Electron capture from hydrogen (n = 3) into O⁷⁺ (n = 16)

An electron in ℝ³ has H = −½Δ − 8/r_A − 1/r_B in atomic units, with A and B fixed R apart. In ξ = (r_A+r_B)/R and η = (r_B−r_A)/R, the level 18wσ of OH⁸⁺ has axial angular momentum m = 0, no node in ξ and 17 nodes in η, and 19xσ has one more in η (the names are those of the united atom). How close do their energies E come for 90 ≤ R ≤ 120?

Bounds are rounded outwards (lower ones down, upper ones up). Percentages and the tables' bounds on the gap come from the printed numbers.

A's n = 16 parabolic state with n₁ = 0, n₂ = 15 has E ≈ −1/8 − 1/R − 45/R² − 2190/R³, and B's n = 3 state with n₂ = 2 has E ≈ −1/18 − 8/R − 72/R² − 576/R³. To order 1/R these uncertified curves meet at 7/(5/72) = 101, and with all their terms at 102. Their combinations have 15 + 2 = 17 or 18 nodes in η.

With E = −2p²/R², 2r_Ar_B(H−E) is the sum of X = −∂(ξ²−1)∂ + p²(ξ²−1) − 9Rξ on ξ > 1 and Y = −∂(1−η²)∂ + p²(1−η²) − 7Rη on |η| < 1. Both levels use X's lowest eigenvalue α, with Y's 18th or 19th β. Those never coincide, so 18wσ and 19xσ can't cross. As α + β grows with p and vanishes at a level, the level is above a trial energy exactly when α + β > 0 there. On Laguerre and Legendre series, X and Y are diagonal plus a sum of squares. Dropping the squares beyond a cut gives exact floors under α and β, and zeroing the coefficients beyond it gives ceilings.
At R = 100 and p = 26.9, 18wσ has α ≤ −865.1 and β ≤ 864.2, so α + β ≤ −0.9, and 19xσ has α ≥ −865.2 and β ≥ 866.8, so α + β ≥ 1.6. In Y, 723.6(1−η²) − 700.0η crests at η = −0.48 with the value 892.9, 28.8 above 18wσ's β ≈ 864.1, so the electron has to tunnel from B to A.

At 100, cuts at N Laguerre and L Legendre terms give:
N | L | 18wσ | 19xσ | apart by at least | time
3 | 32 | [−0.300, −0.141] | [−0.250, −0.131] | overlap | 20 ms
3 | 35 | [−0.208, −0.144] | [−0.198, −0.137] | overlap | 20 ms
4 | 38 | [−0.164, −0.144] | [−0.162, −0.141] | overlap | 30 ms
4 | 41 | [−0.1464, −0.1448] | [−0.1444, −0.1437] | 0.0004 | 30 ms
4 | 45 | [−0.14508, −0.14504] | [−0.14407, −0.14403] | 0.00097 | 30 ms
5 | 49 | [−0.14506, −0.14505] | [−0.14405, −0.14404] | 0.001 | 30 ms

From 90 to 120 the two trade places. The last column has each one's probability (uncertified) of being on B's side of the crest in Y's potential.
R | 18wσ | 19xσ | gap ≤ | on B
90 | [−0.1561, −0.1560] | [−0.1495, −0.1494] | 0.0067 | 0.86, 0.16
95 | [−0.1501, −0.1500] | [−0.1468, −0.1467] | 0.0034 | 0.85, 0.14
99 | [−0.1459, −0.1458] | [−0.1447, −0.1446] | 0.0013 | 0.61, 0.38
100 | [−0.145053, −0.145052] | [−0.144041, −0.144040] | 0.00102 | 0.36, 0.63
101.5 | [−0.1442, −0.1441] | [−0.1429, −0.1428] | 0.0014 | 0.08, 0.90
105 | [−0.1428, −0.1427] | [−0.1397, −0.1396] | 0.0032 | 0.01, 0.98
120 | [−0.139, −0.138] | [−0.128, −0.127] | 0.012 | <0.01, >0.99

A table says nothing between its rows, but the product RE falls as R grows, by the virial theorem. So on a stretch [x, y] the gap is at least (y × 19xσ's floor at y − x × 18wσ's ceiling at x)/y. For instance,
on [111.5, 120], (111.5×0.14 − 120×0.128)/120 ≥ 0.00208;
on [106.7, 111.5], (106.7×0.1421 − 111.5×0.1342)/111.5 ≥ 0.00178;
on [104, 106.7], (104×0.1431 − 106.7×0.1382)/106.7 ≥ 0.00127;
on [100.38, 100.87], (100.38×0.14479 − 100.87×0.14336)/100.87 ≥ 0.000726;
on [99.94, 100.38], (99.94×0.14509 − 100.38×0.14376)/100.38 ≥ 0.000694;
on [99.48, 99.94], (99.48×0.14545 − 99.94×0.14409)/99.94 ≥ 0.000690;
on [93.1, 96.4], (93.1×0.1522 − 96.4×0.1461)/96.4 ≥ 0.000889;
on [90, 93.1], (90×0.156 − 93.1×0.1478)/93.1 ≥ 0.00300.
14 stretches prove a gap of at least 0.000600, 32 stretches (1.4 s) prove 0.000950, and 67 stretches (2.8 s) prove 0.00100. So the least gap is in [0.00100, 0.00102], which fixes it to 2.0%; its top end is 1.8% of hydrogen's n = 3 binding energy.

The slopes of the two series differ by 7/R² + 54/R³ − 4842/R⁴ = 0.000706 at R = 100. With that, Landau–Zener theory (no bound) gives even odds of capture in one passage at the radial speed π(0.00102)²/(2 ln 2 × 0.000706) = 0.0033.